A donor in a parabolic wire

The confinement has ω_x = 0.25 and ω_y = 1. In effective atomic units and without spin, H = ½p² + 0.03125x² + ½y² − 1/r. Enclose E, the lowest level with odd parity under x → −x, even parity under y → −y and odd parity under z → −z, in the 3D continuum.

Bounds, including intermediate ones, are rounded outwards (lower ones down, upper ones up). Gaps and percentages come from the printed numbers.

Expanded, H = H₀ − 1/r with H₀ = ½p² + 0.03125x² + ½y². Its normal modes have Ω = 0.25 along x, with one quantum of 0.25 for the odd parity; Ω = 1 along y, and motion along z is free. So its spectrum in the sector starts at E₀ = 0.875.

Dropping the harmonic terms leaves the Coulomb level n = 3, so E ≥ −1/18. Giving 0.16p² to the attraction puts its level n = 3 at −(1/18)/0.32. Then H₀ − 0.16p² starts at 0.875·√0.68 ≥ 0.7215. Together, E ≥ 0.5478. From above, the trial function r² e^(−λr) with nℓ, abs(m) = 3d, 1 has ⟨H⟩ = 0.5λ² − (1/3)λ + 1.1875/λ², and λ = 1.3 gives E ≤ 1.1144.

To prove E ≥ ε, show that H − ε has no negative eigenvalue. For a share t of the kinetic energy, write H − ε = [t(p² + λ²)/2 − 1/r] + W. The bracket is diagonal in the Sturmians, which are Coulomb functions with the common exponent λ and ⟨1/r⟩ = 1. Its entries are tλn − 1, with n = radial nodes + ℓ + 1, so only the first few are negative. If W ≥ 0, then W ≥ WP(PWP)⁻¹PW for any projector P (Aronszajn), and with P on a few Sturmians that leaves a finite matrix. For one function φ, with w = ⟨s, Wφ⟩ on each Sturmian s, the determinant changes sign, so that one negative eigenvalue is lifted, if ⟨φ, Wφ⟩ + Σw²/(tλn − 1) < 0. Sturmians left out of a table have w = 0.

Take t = 0.19, λ = 1.5 and ε = 0.57. Then H₀ − 0.095p² starts at 0.875·√0.81 ≥ 0.78750. That is at least ε + tλ²/2 = 0.78375, so W ≥ 0. For the single Sturmian φ with nℓ, abs(m) = 3d, 1,
  Wφ = [3.645/r − 1.695 + 0.03125x² + ½y²]φ.
The table has each operator's element between s and φ at λ = 1. By scaling, w is their sum with the weights −1.695/1.5 = −1.13, 0.03125/1.5³ ≈ 0.00925926 and 0.5/1.5³ ≈ 0.148148, plus 3.645 for s = φ.
s (nℓ, abs(m)) | overlap | x² | y² | w | tλn − 1 | w²/(tλn − 1)
3d, 1 | 3 | 18 | 6 | 1.311 | −0.145 | −11.85
4d, 1 | −√6/2 | −9√6 | −3√6 | 0.09118 | 0.14 | 0.05938
5d, 1 | 0 | 18√21/7 | 6√21/7 | 0.6910 | 0.425 | 1.123
5g, 3 | 0 | 15√2/2 | −15√2/2 | −1.473 | 0.425 | 5.105
5g, 1 | 0 | −45√14/14 | −15√14/14 | −0.7053 | 0.425 | 1.170
6d, 1 | 0 | −9√14/14 | −3√14/14 | −0.1411 | 0.71 | 0.02804
6g, 3 | 0 | −3√5/2 | 3√5/2 | 0.4658 | 0.71 | 0.3056
6g, 1 | 0 | 9√35/14 | 3√35/14 | 0.2230 | 0.71 | 0.07004
The last column and ⟨φ, Wφ⟩ = 1.311 add up to −2.7 < 0. That lifts the bracket's only negative entry, so E ≥ 0.57.

Now P takes all Sturmians with n ≤ N. The upper bound is Rayleigh–Ritz's in the same shells, with its own λ, and both are checked in interval arithmetic.
N | functions | λ | t | lower | upper | gap/binding | seconds, given λ
3 | 1 | 1.6 | 0.17 | 0.57 | 1.12 | 3.0 | 0.01
4 | 2 | 1.2 | 0.24 | 0.58 | 1.06 | 2.6 | 0.01
5 | 5 | 1.7 | 0.14 | 0.609 | 0.83 | 1.2 | 0.01
7 | 14 | 2 | 0.096 | 0.638 | 0.745 | 0.58 | 0.01
9 | 30 | 2 | 0.089 | 0.654 | 0.715 | 0.33 | 0.01
12 | 70 | 2 | 0.082 | 0.671 | 0.702 | 0.17 | 0.02
16 | 168 | 2 | 0.078 | 0.6839 | 0.6934 | 0.052 | 0.07
22 | 440 | 2.5 | 0.051 | 0.6897 | 0.6914 | 0.0093 | 0.5
The binding energy obeys 0.1836 ≤ E₀ − E ≤ 0.1853, and relative gaps use its lower end. The earlier lower bounds fall short of the best upper one by 407% (free atom), 78% (shared kinetic energy) and 66% (one-function projection).

Keeping only the lowest angular momenta, at N = 16 and the same λ, with t searched afresh:
max ℓ | its weight in ψ at N = 22 (uncertified) | lower | upper
2 | 0.6383 | 0.58 | 1.04
4 | 0.2414 | 0.617 | 0.82
6 | 0.0801 | 0.641 | 0.740
8 | 0.0266 | 0.661 | 0.713
10 | 0.0090 | 0.672 | 0.702

The best Ritz function's moments (uncertified), with the first trial's in brackets, are ⟨1/r⟩ ≈ 0.271 (0.433), ⟨x²⟩ ≈ 5.31 (3.55), ⟨y²⟩ ≈ 0.495 (1.18) and ⟨z²⟩ ≈ 14.7 (3.55).

Other levels, bounded the same way:
sector | level | lower | upper | level − E ≥ | ≤
even in x, even in y, even in z | 1 | −0.22477 | −0.22474 | −0.91617 | −0.91444
even in x, even in y, odd in z | 1 | 0.36884 | 0.36929 | −0.32256 | −0.32041
odd in x, even in y, even in z | 1 | 0.48167 | 0.48170 | −0.20973 | −0.20800

Varying a factor on the confining frequencies:
factor | E₀ | binding at least | at most
0.3 | 0.2625 | 0.13184 | 0.13189
0.7 | 0.6125 | 0.16679 | 0.16771
1 | 0.875 | 0.1836 | 0.1853
1.4 | 1.225 | 0.1995 | 0.2067